A lower bound on the ²P° energy of In⁴⁰⁺, starting from three moments of the distance between electrons

In In⁴⁰⁺, N = 9 electrons move around a fixed nucleus of charge Z = 49. In atomic units their nonrelativistic Hamiltonian is H = Σ h_i + Σ 1/r_ij, with h = −½∇² − Z/r and the second sum over the 36 pairs. We bound E, the lowest energy with total spin S = 1/2, orbital angular momentum L = 1 and odd parity, in the continuum and not just in a basis set. H conserves those and the z components of S and L, so we fix them all. States and levels of H always mean those of this sector. Working is shown rounded, but the final bounds have been verified in interval arithmetic from the exact integrals. Bounds on E are rounded outwards, and the windows between them come from the printed numbers. Some other working uses unrounded values, so its last digits may not match, and a number printed as zero may only be small.

Shells and pairs
The levels of h are −Z²/2n², which is −1200.5 for the K shell (1s) and −300.125 for the L shell (2s and 2p). Call everything orthogonal to them external, or X. There h ≥ −Z²/18 = −133.4. The lowest occupation of the shells is K²L⁷, with a one-electron energy of −(15/8)Z² = −4501.875. Its only ²P° term comes from the configuration 1s² 2s² 2p⁵.

The mean of any function of r₁₂ in a pair state is a combination of the direct and exchange radial integrals F^k and G^k of its k-th Legendre component. For Z = 1 these are:
integral | r₁₂ | 1/r₁₂ | 1/r₁₂²
F⁰(1s,1s) | 35/16 | 5/8 | 2/3
F⁰(1s,2s) | 1007/162 | 17/81 | 0.09007
G⁰(1s,2s) | −896/19683 | 16/729 | 512/10935
F⁰(1s,2p) | 2549/486 | 59/243 | 0.08833
G¹(1s,2p) | −896/2187 | 112/2187 | 256/3645
F⁰(2s,2s) | 2167/256 | 77/512 | 4/105
F⁰(2s,2p) | 2001/256 | 83/512 | 17/420
G¹(2s,2p) | −837/256 | 45/512 | 3/56
F⁰(2p,2p) | 1815/256 | 93/512 | 11/210
F²(2p,2p) | −165/256 | 45/512 | 2/21

They scale as 1/Z, Z and Z². Here are the pair states at Z = 49, with the mean number of pairs that the ²P° term has in each.
pair | number | integrals | ⟨r₁₂⟩ | ⟨1/r₁₂⟩ | ⟨1/r₁₂²⟩
1s² ¹S | 1 | F⁰ | 0.04464 | 30.62 | 1601
1s2s ¹S | 1 | F⁰ + G⁰ | 0.1259 | 11.36 | 328.7
1s2s ³S | 3 | F⁰ − G⁰ | 0.1278 | 9.209 | 103.8
1s2p ¹P° | 5/2 | F⁰ + (1/3)G¹ | 0.1043 | 12.73 | 268.3
1s2p ³P° | 15/2 | F⁰ − (1/3)G¹ | 0.1098 | 11.06 | 155.9
2s² ¹S | 1 | F⁰ | 0.1728 | 7.369 | 91.47
2s2p ¹P° | 5/2 | F⁰ + (1/3)G¹ | 0.1373 | 9.379 | 140.1
2s2p ³P° | 15/2 | F⁰ − (1/3)G¹ | 0.1818 | 6.508 | 54.31
2p² ¹S | 2/3 | F⁰ + (2/5)F² | 0.1394 | 10.62 | 217.2
2p² ³P | 6 | F⁰ − (1/5)F² | 0.1473 | 8.039 | 80.03
2p² ¹D | 10/3 | F⁰ + (1/25)F² | 0.1442 | 9.073 | 134.9
The pairs 2s² ¹S and 2p² ¹S have the same symmetry. The element between them, −G¹(2s,2p)/√3, is 0.03852 for r₁₂ and −2.486 for 1/r₁₂.

The upper bound
Summed over the pairs, the repulsion is 30.62 + 11.36 + 3·9.209 + (5/2)·12.73 + (15/2)·11.06 + 7.369 + (5/2)·9.379 + (15/2)·6.508 + (2/3)·10.62 + 6·8.039 + (10/3)·9.073 = 349.6, so the hydrogenic state has the energy −4152.3. With Z − q in place of Z in its orbitals, it has −(15/8)(Z² − q²) + 7.134(Z − q). That is least at q = 1.90, and gives E ≤ −4159.0. Hydrogenic orbitals with the separate charges 48.6 for 1s, 46.9 for 2s and 45.4 for 2p, made orthogonal in order of n, give E ≤ −4162.6.

A first lower bound
Bazley's inequality says that 1/r₁₂ ≥ Π(Π r₁₂ Π)⁻¹Π for any projector Π on pair states. For each pair we may choose Π according to where the other electrons are, since that commutes with everything that acts on the pair. Take Π to project on the KK, KL or LL pair states, whichever makes the number of K electrons 2. The resulting Hamiltonian conserves the occupation of the shells. With two K electrons, each pair within the K and L shells keeps a repulsion of 1/⟨r₁₂⟩. The exception is 2s² ¹S with 2p² ¹S, whose 2 × 2 matrix has to be inverted. That gives them 6.169 and 7.643, with −1.704 between them. All other pairs keep nothing.

In K²L⁷ the repulsion kept is 22.40 + 7.941 + 3·7.826 + (5/2)·9.592 + (15/2)·9.105 + 6.169 + (5/2)·7.285 + (15/2)·5.502 + (2/3)·7.643 + 6·6.788 + (10/3)·6.937 = 280.7, which gives an energy of −4221.2. In K²L⁶X, the K and L electrons must have spin 0 or 1. Of such terms, 1s² 2s² 2p⁴ ³P keeps the least repulsion, 22.40 + 7.941 + 3·7.826 + 2·9.592 + 6·9.105 + 6.169 + 2·7.285 + 6·5.502 + (1/3)·7.643 + 4·6.788 + (5/3)·6.937 = 222.6. In the same way, each other occupation that occurs in the sector has a floor under its energy.
occupation | one-electron energy ≥ | lowest term | repulsion kept | floor
K²L⁶X | −4335.1 | 1s² 2s² 2p⁴ ³P | 222.6 | −4112.5
K²L⁵X² | −4168.4 | 1s² 2s² 2p³ ⁴S° | 171.4 | −3997.0
KL⁷X | −3434.8 | – | 0 | −3434.8
KL⁶X² | −3268.0 | – | 0 | −3268.0
L⁸X | −2534.4 | – | 0 | −2534.4
L⁷X² | −2367.7 | – | 0 | −2367.7
Of the remaining occupations that symmetry doesn't rule out, K²L⁴X³ has the lowest floor, −3874.3.
Every floor is higher, so E ≥ −4221.2.

Spending the spare energy
The other occupations have energy to spare, and we can trade it for more repulsion in the lowest one. Write V = 1/r₁₂, W = Π(Π r₁₂ Π)⁻¹Π and Q = 1 − Π. Bazley's inequality loses Δ = ΠVΠ − W. For any operator Y, expanding (1 − r₁₂Y)†V(1 − r₁₂Y) ≥ 0 gives V ≥ Y + Y† − Y†r₁₂Y. With Y = (1 − τ)W + τVΠ, that is V ≥ ΠVΠ − (1 − τ)²Δ + τ(QVΠ + ΠVQ). The last term takes the pair out of Π, and we remove it by completing a square with any κ > 0:
V ≥ ΠVΠ − (1 − τ)²Δ − τ²σ²/κ − κQ, where σ² = ΠV²Π − (ΠVΠ)².
The best τ is Δκ/(Δκ + σ²), which recovers τΔ. In return, a pair that is outside Π now attracts with strength κ. We use this only where the other electrons' shells are those of K²L⁷ less a pair in Π, with its own κ and τ for KK, KL and LL pairs, and keep Bazley's inequality elsewhere.

For example, 1s2p ³P° has Δ = 11.06 − 1/0.1098 = 1.96 and σ² = 155.9 − 11.06² = 33.5. For small κ a class of pairs recovers about κΔ²/σ². Q can be divided as well. Let a pair with both electrons external pay κ′ in place of κ. If σ′² is the share of σ² that comes from such states, then σ²/κ becomes (σ² − σ′²)/κ + σ′²/κ′. Finding σ′² takes further exact integrals, beyond the three moments. Summed over the pairs:
pairs | Δ | σ² | σ′² | Δ²/σ²
KK | 8.22 | 663 | 460 | 0.10
KL | 30.1 | 774 | 287 | 1.2
LL | 30.6 | 584 | 333 | 1.6

Each other occupation pays for every pair whose removal leaves the same shells as removing a pair from K²L⁷. Its spare energy, the height of its floor above −4221.2, has to cover both that payment and the gain in the bound.
occupation | spare energy | payment
K²L⁶X | 108.7 | 2κ_KL + 6κ_LL
K²L⁵X² | 224.2 | κ′_LL
KL⁷X | 786.4 | κ_KK + 7κ_KL
KL⁶X² | 953.2 | κ′_KL
L⁸X | 1687 | 8κ_KK
L⁷X² | 1854 | κ′_KK

The occupation with the least to spare for each payment is K²L⁶X. A unit of its spare energy buys at first 1.2/2 = 0.59 from KL pairs or 1.6/6 = 0.27 from LL pairs, if κ′ = κ. It pays nothing for KK pairs, so only the other occupations limit κ_KK. We optimize the prices in several forms, to two digits, and note which occupation has the least left over.
form | κ_KK | κ_KL | κ_LL | κ′_KK | κ′_KL | κ′_LL | least left over | gain
all equal | 11 | 11 | 11 | 11 | 11 | 11 | K²L⁶X | 20.7
only KK pairs | 210 | 0 | 0 | 210 | 0 | 0 | L⁸X | 5.9
only KK and KL pairs | 200 | 42 | 0 | 200 | 42 | 0 | K²L⁶X | 24.5
only KK and LL pairs | 200 | 0 | 14 | 200 | 0 | 14 | K²L⁶X | 18.8
κ′ = κ in each class | 200 | 24 | 5.6 | 200 | 24 | 5.6 | K²L⁶X | 27.1
all free | 200 | 18 | 6 | 1800 | 910 | 180 | K²L⁶X | 35.5

The proof
KK pairs: σ²/κ is 203/200 + 460/1800 = 1.27, so take τ = 0.87 ≈ 8.22/(8.22 + 1.27). The loss is 0.13²·8.22 + 0.87²·1.27 = 1.10.
KL pairs: σ²/κ is 487/18 + 287/910 = 27.4, so take τ = 0.52 ≈ 30.1/(30.1 + 27.4). The loss is 0.48²·30.1 + 0.52²·27.4 = 14.3.
LL pairs: σ²/κ is 251/6 + 333/180 = 43.7, so take τ = 0.41 ≈ 30.6/(30.6 + 43.7). The loss is 0.59²·30.6 + 0.41²·43.7 = 18.0.
So K²L⁷ keeps a repulsion of 349.6 − 33.4 = 316.2, for an energy of −4185.7. After paying, the lowest other floors are −4112.5 − 2·18 − 6·6 = −4184.5 for K²L⁶X, −3268.0 − 910 = −4178.0 for KL⁶X² and −3997.0 − 180 = −4177.0 for K²L⁵X².

Result
−4185.8 ≤ E ≤ −4162.6. The window of 23.2 is 6.6% of the hydrogenic state's repulsion, where Bazley's inequality alone left 58.6.